Frustrated array of π junctions on the zigzag chain: moment bootstrap

On the infinite zigzag chain (short bonds join i to i + 1, and long bonds i to i + 2), each site has a phase θ and an integer charge n = −i∂/∂θ. A site has 2 short bonds and 2 long bonds. With θ_ij = θ_i − θ_j,
H = ½ Σ n_i² + Σ_short cos θ_ij + ½ Σ_long cos θ_ij.
Bound the ground-state energy per site, e.

Bounds and proved ranges are rounded outwards (lower ends down, upper ends up). Gaps come from the rounded bounds.

A first lower bound is an uncertainty relation. Let C + iS = −Σ_short exp i(θ − θ_j) − ½ Σ_long exp i(θ − θ_j) around a site, so that C² + S² ≤ 9. For A = n − i(1/3)S, A†A ≥ 0 reads n² ≥ (1/3)C − (1/9)S². A site's energy is at least ½n² − ½C ≥ (1/18)C² − (1/3)C − 1/2, so e ≥ −1.

Trial states give the upper bounds −0.2073 from a mean-field product with |⟨exp iθ⟩| = 0.76; −0.2361 from a product of clusters of 3 sites; −0.2209, −0.2618, −0.2754 and −0.2792 from matrix-product states of bond dimension 2, 4, 8 and 12.

The bootstrap works with the moments of a large periodic lattice's ground state, which stays a ground state when averaged over the space group, complex conjugation, the global phase and (θ, n) → (−θ, −n). Let 1 be a neighbour of site 0 across a short bond and 2 be a neighbour across a long bond, with a prime for another such neighbour, and average over the choices. Products are Weyl-ordered. Then
e = ½⟨n²⟩ + ⟨cos(θ₀ − θ₁)⟩ + ½⟨cos(θ₀ − θ₂)⟩.
Minimizing this under constraints that the ground state obeys gives a lower bound. For any operators O, the matrix ⟨O†O′⟩ is positive (positivity), and ⟨[H, O]⟩ = 0 (stationarity). As no O can lower the energy, the matrix G(O, O′) = ½⟨O†[H, O′] + O′†[H, O]⟩ is positive too (stability). For example,
⟨[H, n₀ exp i(θ₀ − θ₁)]⟩ = 1/2 + ½⟨cos(θ₁ − θ₁′)⟩ + ½⟨cos(θ₁ − θ₂)⟩ − ⟨n₀n₁ cos(θ₀ − θ₁)⟩ + ⟨n₀² cos(θ₀ − θ₁)⟩ − ½⟨cos(2θ₀ − 2θ₁)⟩ − ½⟨cos(2θ₀ − θ₁ − θ₁′)⟩ − ½⟨cos(2θ₀ − θ₁ − θ₂)⟩ = 0
⟨[H, n₀ exp i(θ₀ − θ₂)]⟩ = 1/4 + ⟨cos(θ₁ − θ₂)⟩ + ¼⟨cos(θ₂ − θ₂′)⟩ − ⟨n₀n₂ cos(θ₀ − θ₂)⟩ + ⟨n₀² cos(θ₀ − θ₂)⟩ − ¼⟨cos(2θ₀ − 2θ₂)⟩ − ⟨cos(2θ₀ − θ₁ − θ₂)⟩ − ¼⟨cos(2θ₀ − θ₂ − θ₂′)⟩ = 0
G(n, n) = −⟨cos(θ₀ − θ₁)⟩ − ½⟨cos(θ₀ − θ₂)⟩
G(exp(iθ), exp(iθ)) = 1/2
G(n exp(iθ), n exp(iθ)) = 1/8 + (3/2)⟨n²⟩ − ⟨cos(θ₀ − θ₁)⟩ − ½⟨cos(θ₀ − θ₂)⟩
G(exp(iθ), n exp(iθ)) = 1/4 + ⟨n²⟩

The first rung is positivity for the operators 1, n₀, and n_j and exp ±iθ_0j for the 4 neighbours j of site 0. Later rungs add stationarity and stability, which grow with the moments in use, and these groups of operators (not counting any that the first rung has):
phases (29 operators): exp iθ within seven steps
far (42 operators): n and exp iθ_ij on bonds with an end within two steps
two-step (20 operators): exp iθ_ik for two-step paths ijk that contain site 0
doubles (44 operators): exp 2iθ_ij on bonds at site 0, and exp ±i(θ_ji + θ_jk) for paths ijk that contain site 0
kicks (26 operators): exp iθ_i times 1, n_i, n_j or exp iθ_ij on the same bonds
currents (16 operators): n_i exp ±iθ_ij there
Each dual certificate is checked in interval arithmetic. Its residual is controlled by a priori bounds from ⟨n²⟩ ≤ 3.1, which holds because e is at most the energy of n = 0.

Each row keeps the earlier constraints. Where there was a choice, the first column shows the gap that each candidate would leave, and the best was taken. Gaps to −0.2792 are relative to the best trial state's gain over the state n = 0, which is 0.2792.
gap if added | added | moments | largest matrix | e ≥ | gap | seconds (other candidates excluded)
– | first rung | 15 | 14 | −0.4406 | 58% | 0.01
phases 58%, far 54%, two-step 38%, doubles 31%, kicks 31%, currents 31%, stationarity 58%, stability 58% | kicks | 50 | 26 | −0.3648 | 31% | 0.02
phases 27%, far 28%, two-step 26%, doubles 26%, currents 31%, stationarity 30%, stability 31% | two-step | 85 | 34 | −0.3508 | 26% | 0.04
phases 24%, far 24%, doubles 20%, currents 18%, stationarity 25%, stability 25% | currents | 103 | 50 | −0.3289 | 18% | 0.05
phases 17%, far 16%, doubles 13%, stationarity 16%, stability 17% | doubles | 289 | 94 | −0.3150 | 13% | 0.2
phases 12%, far 11%, stationarity 13%, stability 13% | far | 478 | 130 | −0.3105 | 11% | 0.4
phases 11%, stationarity 11%, stability 11% | stationarity | 478 | 130 | −0.3096 | 11% | 0.5
phases 11%, stability 9.8% | stability | 859 | 130 | −0.3065 | 9.8% | 2
– | phases | 1149 | 130 | −0.3065 | 9.8% | 3
The last rung has 129 stationarity equations. Its gap is 13% without currents, 12% without doubles, 12% without two-step, 11% without far, 11% without stationarity, 11% without stability and still 9.8% without phases or without kicks.

Some optimal moments of the first and last rungs follow. They are uncertified, and quantities at an optimum use their unrounded values. Extremizing a moment on the last rung, with the energy held below the best trial state's, proves a range for it. A dash marks a first-rung moment that isn't in e.
moment | first rung | last rung | proved range
⟨n²⟩ | 0.24 | 0.32 | 0.21 to 0.46
⟨cos(θ₀ − θ₁)⟩ | −0.39 | −0.34 | −0.46 to −0.20
⟨cos(θ₀ − θ₂)⟩ | −0.35 | −0.25 | −0.47 to 0.06
⟨n₀n₁⟩ | – | −0.09 | −0.18 to −0.01
⟨cos(2θ₀ − 2θ₁)⟩ | – | −0.03 | −0.13 to 0.12
At the last optimum, G(exp(iθ), n exp(iθ))² ≤ G(exp(iθ), exp(iθ)) G(n exp(iθ), n exp(iθ)) reads 0.571² ≤ 0.500 × 1.07. In all, −0.3065 ≤ e ≤ −0.2792. Fitted to the last rung's moments, the operator A ≈ n₀ + 0.59i Σ_short sin θ_0j + 0.36i Σ_long sin θ_0j + 0.083i Σ_short sin 2θ_0j + 0.075i Σ_long sin 2θ_0j has ⟨A†A⟩ = 0.017 before rounding, against 0.32 for its first term alone, so its square is a nearly tight constraint.

With kicks, two-step, currents, doubles and far added, at other Josephson couplings:
factor | e ≥ | trial state's e | ⟨n²⟩
1/4 | −0.0315 | −0.0298 | 0.030 to 0.078
1/2 | −0.1051 | −0.0961 | 0.07 to 0.23
2 | −0.819 | −0.763 | 0.28 to 0.91
4 | −1.978 | −1.924 | 0.57 to 1.30